Choosing moments to bound the energy of a nine-site piece of the triangular lattice in the Hubbard model

The sites, with one orbital each, lie on a triangular grid:

 1   2   3   4       5
   6       7   8   9

The 11 nearest-neighbour bonds are 1–2–3–4, 7–8–9, 1–6, 2–6, 3–7, 4–7, 4–8 and 5–9. The Hamiltonian is H = −t Σ hᵢⱼ + U Σ nᵢ↑nᵢ↓, where hᵢⱼ = Σσ (c†ᵢσ cⱼσ + h.c.) hops along a bond. Here t = 1 and U = 4, so energies are in units of t.

E₀ is the lowest energy of this finite lattice model with nine electrons. Which of 11 families of constraints raise a lower bound on it most cheaply?

Bounds are rounded outwards (lower ones down, upper ones up), and in the table of candidates, shares between 1.5% and 2% are rounded down. Unless stated otherwise, gaps and percentages come from the printed numbers.

The one-electron levels are −2.772, −2.047, −1.201, −0.144, 0.697, 1 (twice), 1.446 and 2.021, so nine free electrons leave an open shell, with one in the orbital at 0.697, at a total of −11.63. With the interaction, the best determinant found gives E₀ ≤ −4.195, and a Lanczos vector of spin 1/2 over 15,876 determinants gives E₀ ≤ −5.135. Their difference, 0.940, serves as the correlation energy.

A ground state chosen with total Sᶻ = ½ makes the matrix ⟨A†B⟩ positive semidefinite for A, B in any list of operators, and has ⟨A†(Σnᵢ − 9)⟩ = ⟨A†(Sᶻ − ½)⟩ = 0, so the least ⟨H⟩ under these conditions is a lower bound. The first list has 1, cᵢσ, nᵢ, nᵢ↑nᵢ↓, cᵢ↑cᵢ↓, the spins Sᵢ and their adjoints. Averaging over the four permutations of the sites that preserve H leaves 314 unknown moments, and the bound is −11.212. No state has the optimal moments found. They make site 9 empty, single and double with probabilities p₀ = 0.000, p₁ = 1.000 and p₂ = 0.000, for which Cauchy–Schwarz limits √(⟨h₅₉⟩² + ⟨h₈₉⟩²) to √(8p₁)(√p₀ + √p₂) = 0.00, yet they have √(1.711² + 0.988²) = 1.98.

At site 2 the equations of motion are
  [c₂↑, H] = −c₁↑ − c₃↑ − c₆↑ + 4n₂↓c₂↑,
  [n₂↓c₂↑, H] = 4n₂↓c₂↑ − (n₂↓c₁↑ − S⁻₂c₁↓ + c†₁↓c₂↑c₂↓) − (n₂↓c₃↑ − S⁻₂c₃↓ + c†₃↓c₂↑c₂↓) − (n₂↓c₆↑ − S⁻₂c₆↓ + c†₆↓c₂↑c₂↓).
They suggest some of these 11 candidates, each taken together with adjoints, spin-rotated images and i ↔ j:
- Hubbard operators: nᵢ↓cᵢ↑ on the 9 sites
- hops: Σσ c†ᵢσ cⱼσ on the 11 bonds
- singlet pairs: cᵢ↑cⱼ↓ − cᵢ↓cⱼ↑ on the 11 bonds
- spin-dressed electrons: Sᶻᵢcⱼ↑ + S⁻ᵢcⱼ↓ on the 11 bonds
- charge-dressed electrons: nᵢcⱼ↑ on the 11 bonds
- pair-dressed holes: c†ⱼ↓cᵢ↑cᵢ↓ on the 11 bonds
- exchange operators: Sᵢ·Sⱼ on the 11 bonds
- spin-dressed Hubbard operators: Sᶻᵢ(nⱼ↓ − ½)cⱼ↑ + S⁻ᵢ(nⱼ↑ − ½)cⱼ↓ on the 11 bonds
- distant pair dressings: c†ₖ↓cᵢ↑cᵢ↓ on the 8 pairs i, k two bonds apart
- two-site density matrices: ρ ⪰ 0 on the 11 bonds
- three-site density matrices: ρ ⪰ 0 on the 12 connected triples

Each round tries every candidate left. The table gives the share of the remaining gap that it closes, and in brackets the moments that it adds. Of those that close at least 2% and a third of the round's largest share, the best per added moment is kept. A row ends when its family is kept. We stop after six rounds. Figures for sets whose bounds aren't printed use unrounded values.

candidate | round 1 | round 2 | round 3 | round 4 | round 5 | round 6
Hubbard operators | 78% (134) | 66% (90)
hops | 50% (217) | 25% (189) | 1.6% (189) | 1% (161) | 2% (161) | 0.3% (119)
singlet pairs | 56% (91) | 34% (77) | 7% (77) | <0.1% (77) | 0% (77) | 0.2% (50)
spin-dressed electrons | 0% (410) | 26% (366) | 63% (513)
charge-dressed electrons | 59% (389) | 28% (345) | 15% (483) | 15% (742) | 15% (1035) | 14% (825)
pair-dressed holes | 46% (357) | 11% (329) | 16% (485) | 14% (752) | 14% (1023) | 15% (823)
exchange operators | 0% (161) | 2% (161) | 0.2% (161) | 0.2% (149) | 8% (138) | 0% (108)
spin-dressed Hubbard operators | <0.1% (444) | 8% (400) | 34% (513) | 38% (735)
distant pair dressings | 3% (223) | 4% (223) | 1% (315) | 2% (558) | 3% (729) | 5% (644)
two-site density matrices | 46% (44)
three-site density matrices | 77% (1187) | 57% (1143) | 42% (1113) | 26% (922) | 28% (761)

round | added | moments | largest block | seconds for the kept set | E₀ ≥ | gap/correlation energy
1 | two-site density matrices | 358 | 20 | 0.2 | −8.391 | 346%
2 | Hubbard operators | 448 | 20 | 0.3 | −6.234 | 117%
3 | spin-dressed electrons | 961 | 28 | 0.8 | −5.543 | 43%
4 | spin-dressed Hubbard operators | 1696 | 42 | 2.5 | −5.388 | 27%
5 | three-site density matrices | 2457 | 42 | 9.0 | −5.318 | 19%
6 | pair-dressed holes | 3280 | 56 | 16 | −5.290 | 16%

The spin-dressed electrons work together with the two-site density matrices: they raise the bound by under 0.001 in round 1, but by 0.855 in round 2. Once the Hubbard operators are in, the gain from three-site density matrices falls from 1.861 to 0.465. Leaving one family out of the final set multiplies its gap by 1.00 (two-site density matrices), 3.6 (Hubbard operators), 2.1 (spin-dressed electrons), 1.50 (spin-dressed Hubbard operators), 1.40 (three-site density matrices) and 1.18 (pair-dressed holes).

Here are some uncertified moments of the optima found, beside the symmetry-averaged trial state's. Some spin correlations are left out.

moment | round 1 | round 2 | round 6 | trial state
⟨n₁⟩ | 1.003 | 0.995 | 0.960 | 0.940
⟨n₂⟩ | 1.004 | 1.000 | 1.022 | 1.010
⟨n₃⟩ | 1.010 | 1.020 | 1.041 | 1.026
⟨n₄⟩ | 0.988 | 0.978 | 0.994 | 1.061
⟨n₅⟩ | 1.003 | 1.005 | 1.008 | 0.997
⟨n₈⟩ | 1.001 | 1.015 | 1.006 | 0.967
⟨n₉⟩ | 0.999 | 1.014 | 1.016 | 0.997
⟨n₁↑n₁↓⟩ | 0.072 | 0.074 | 0.075 | 0.072
⟨n₂↑n₂↓⟩ | 0.072 | 0.099 | 0.124 | 0.116
⟨n₃↑n₃↓⟩ | 0.065 | 0.113 | 0.144 | 0.141
⟨n₄↑n₄↓⟩ | 0.050 | 0.080 | 0.099 | 0.115
⟨n₅↑n₅↓⟩ | 0.064 | 0.060 | 0.072 | 0.072
⟨n₈↑n₈↓⟩ | 0.061 | 0.099 | 0.116 | 0.102
⟨n₉↑n₉↓⟩ | 0.061 | 0.108 | 0.113 | 0.098
⟨h₁₂⟩ | 0.824 | 0.725 | 0.542 | 0.486
⟨h₁₆⟩ | 1.073 | 1.008 | 1.218 | 1.381
⟨h₂₃⟩ | 1.276 | 1.092 | 1.185 | 1.197
⟨h₃₄⟩ | 0.872 | 0.712 | 0.656 | 0.675
⟨h₄₇⟩ | 0.616 | 0.799 | 0.617 | 0.122
⟨h₄₈⟩ | 0.897 | 0.715 | 0.735 | 0.859
⟨h₅₉⟩ | 1.223 | 1.163 | 1.173 | 1.298
⟨S₁·S₂⟩ | – | – | −0.057 | −0.019
⟨S₁·S₆⟩ | – | – | −0.464 | −0.550
⟨S₂·S₃⟩ | – | – | −0.396 | −0.391
⟨S₃·S₄⟩ | – | – | −0.130 | −0.170
⟨S₄·S₇⟩ | – | – | −0.094 | 0.170
⟨S₄·S₈⟩ | – | – | −0.191 | −0.286

With the multipliers checked in interval arithmetic, the families kept give −5.290 ≤ E₀ ≤ −5.135. For other values of U, here is the bracket with the first list and Hubbard operators, and the share of it that one more family closes.

U | −8 | −2 | 1 | 2 | 8 | 16
E₀ ≤ | −37.141 | −16.861 | −9.449 | −7.620 | −2.944 | −1.546
E₀ ≥ | −38.642 | −17.307 | −9.656 | −8.336 | −4.311 | −2.453
hops | 0% | 0.4% | 4% | 4% | 1% | 1%
singlet pairs | 0% | 0% | 1% | 9% | 11% | 10%
spin-dressed electrons | 21% | 40% | 78% | 72% | 74% | 80%
charge-dressed electrons | 38% | 53% | 45% | 30% | 17% | 13%
pair-dressed holes | 32% | 34% | 27% | 22% | 10% | 7%
exchange operators | 0% | 0% | 0% | 0% | 0% | 0%
spin-dressed Hubbard operators | 8% | 13% | 16% | 20% | 40% | 71%
distant pair dressings | 11% | 12% | 7% | 3% | 0.4% | 0.1%
two-site density matrices | 34% | 27% | 19% | 20% | 20% | 20%
three-site density matrices | 68% | 62% | 64% | 58% | 55% | 57%